Building a superpotential for a Jaffe halo, one function at a time

In the continuum in three dimensions, H = −½∇² + V(r) (ħ = 1, unit mass), with V(r) = −50 ln(1 + 1/r). Bound the lowest level E with ℓ = 2 and with ℓ = 4 by factorizing H. Errors are relative to the binding energy.

Bounds are rounded outwards (lower ones down, upper ones up). Errors come from the printed numbers, unless stated otherwise; those marked "under" are worst cases, rounded up.

For ℓ = 2 and any φ(r), let A = d/dr − 3/r + φ. On reduced radial functions H = ½A†A + L, where L = V + ½(φ′ + 6φ/r − φ²), so E ≥ inf L (Barta), as A†A ≥ 0. If the solution of Au = 0 has a finite norm and energy, it gives the upper bound ⟨L⟩. Maximizing inf L is a convex problem. Of 27 candidate terms, each step adds the one that does best and can be rounded and proved in interval arithmetic, with near ties going to the shorter formula. A few of the others, picked by rank, are compared with it, using unrounded and uncertified optima. The tables give each step's bounds, L at a few radii, and the time to round and prove the lower bound. Errors are measured from the middle of the node count's interval.

1. Alone, a constant leaves an error of 4.7%. Using 1/(2 + r) instead would make it 1.7 times as large, and using e^(−0.5r) instead would make it 1.9 times as large. With φ = 6, L = 18/r − 18 − 50 ln(1/r + 1) ≥ −37.1, tightest at r ≈ 0.56. Here u = r³ exp(−6r).
2. Adding e^(−2r) removes 96% of the error. That gain would be 97% as large with r/(0.04 + r²), 93% with r e^(−r) and under 1% with 1/r. With φ = 7.03 − 4.37e^(−2r), L = 21.09/r − 24.71045 − 50 ln(1/r + 1) − 13.11e^(−2r)/r + 35.0911e^(−2r) − 9.54845e^(−4r) ≥ −35.511, tightest at r ≈ 0.41 and 0.84. Here u = r³ exp(−7.03r − 2.185e^(−2r)).
3. Adding r e^(−25r²) removes 65% of the error. That gain would be 98% as large with 1/(0.2 + r), 46% with r/(0.25 + r²) and under 1% with 1/r. With φ = 7.025 − 4.415e^(−2r) − 2.1r e^(−25r²), L = 21.075/r − 24.6753125 − 50 ln(1/r + 1) − 13.245e^(−2r)/r + 35.430375e^(−2r) − 9.7461125e^(−4r) − 7.35e^(−25r²) − 9.2715r e^(−r(2 + 25r)) + 14.7525r e^(−25r²) − 2.205r²e^(−50r²) + 52.5r²e^(−25r²) ≥ −35.467, tightest at r ≈ 0.46 and 0.84.

A validated node count gives −35.443421 < E < −35.443420.
step | lower | error | upper | error | L(0.2) | L(0.4) | L(0.58) | L(0.81) | L(1) | time
1 | −37.1 | 4.7% | −35.11 | 0.94% | −17.6 | −35.6 | −37.1 | −36.0 | −34.7 | 6 ms
2 | −35.511 | 0.19% | −35.4417 | 0.0049% | −33.56 | −35.511 | −35.480 | −35.508 | −35.478 | 20 ms
3 | −35.467 | 0.067% | −35.44316 | 0.00073% | −35.225 | −35.456 | −35.453 | −35.465 | −35.434 | 50 ms

Refitting without one term multiplies the final unrounded error by 280 (a constant), 63 (e^(−2r)) and 3.0 (r e^(−25r²)). At step 3 the dual optimum (uncertified), the lowest-energy distribution that these terms can't rule out, puts probabilities 0.06, 0.53 and 0.41 at r ≈ 0.251, 0.465 and 0.842. Its ⟨r⟩ ≈ 0.607 and ⟨V⟩ ≈ −51.3 compare with the true 0.606 and −51.3.

For ℓ = 4, L = V + ½(φ′ + 10φ/r − φ²).

1. Alone, a constant leaves an error of 2.6%. Using 1/(5 + r) instead would make it 1.7 times as large, and using e^(−0.2r) instead would make it 1.9 times as large. With φ = 5, L = 25/r − 12.5 − 50 ln(1/r + 1) ≥ −22.16, tightest at r ≈ 1.0. Here u = r⁵ exp(−5r).
2. Adding 1/(0.5 + r) removes 99% of the error. That gain would be 96% as large with r e^(−0.5r). With φ = 6.564 − 2.532/(0.5 + r), L = 32.82/r − 21.543048 − 50 ln(1/r + 1) − 12.66/(r(0.5 + r)) + 16.620048/(0.5 + r) − 1.939512/(0.5 + r)² ≥ −21.6029, tightest at r ≈ 0.92 and 3.0. Here u = r⁵ (0.5 + r)^(2.532) exp(−6.564r).
3. Adding e^(−5r) removes 95% of the error. That gain would be 99.6% as large with r/√(0.04 + r²). With φ = 6.5617 − 2.53/(0.5 + r) − 0.419e^(−5r), L = 32.8085/r − 21.527953445 − 50 ln(1/r + 1) − 12.65/(r(0.5 + r)) + 16.601101/(0.5 + r) − 1.93545/(0.5 + r)² − 2.095e^(−5r)/r + 3.7968523e^(−5r) − 1.06007e^(−5r)/(0.5 + r) − 0.0877805e^(−10r) ≥ −21.59626, tightest at r ≈ 1.0 and 2.3.

A validated node count gives −21.5959443 < E < −21.5959442.
step | lower | error | upper | error | L(0.5) | L(0.79) | L(1.1) | L(1.4) | L(2) | time
1 | −22.16 | 2.6% | −21.530 | 0.31% | −17.43 | −21.75 | −22.10 | −21.59 | −20.27 | 4 ms
2 | −21.6029 | 0.032% | −21.595907 | 0.00017% | −21.473 | −21.6001 | −21.6013 | −21.5993 | −21.6006 | 20 ms
3 | −21.59626 | 0.0015% | −21.59594409 | under 1×10⁻⁶% | −21.59580 | −21.59582 | −21.59623 | −21.59590 | −21.59608 | 60 ms

At step 3 the dual optimum (uncertified), the lowest-energy distribution that these terms can't rule out, puts probabilities 0.0734, 0.8301 and 0.0965 at r ≈ 0.5447, 1.027 and 2.357. Its ⟨r⟩ ≈ 1.12 and ⟨V⟩ ≈ −33.8 compare with the true 1.10 and −33.7.

These factorizations alone put the excitation energy between 13.846 and 13.872.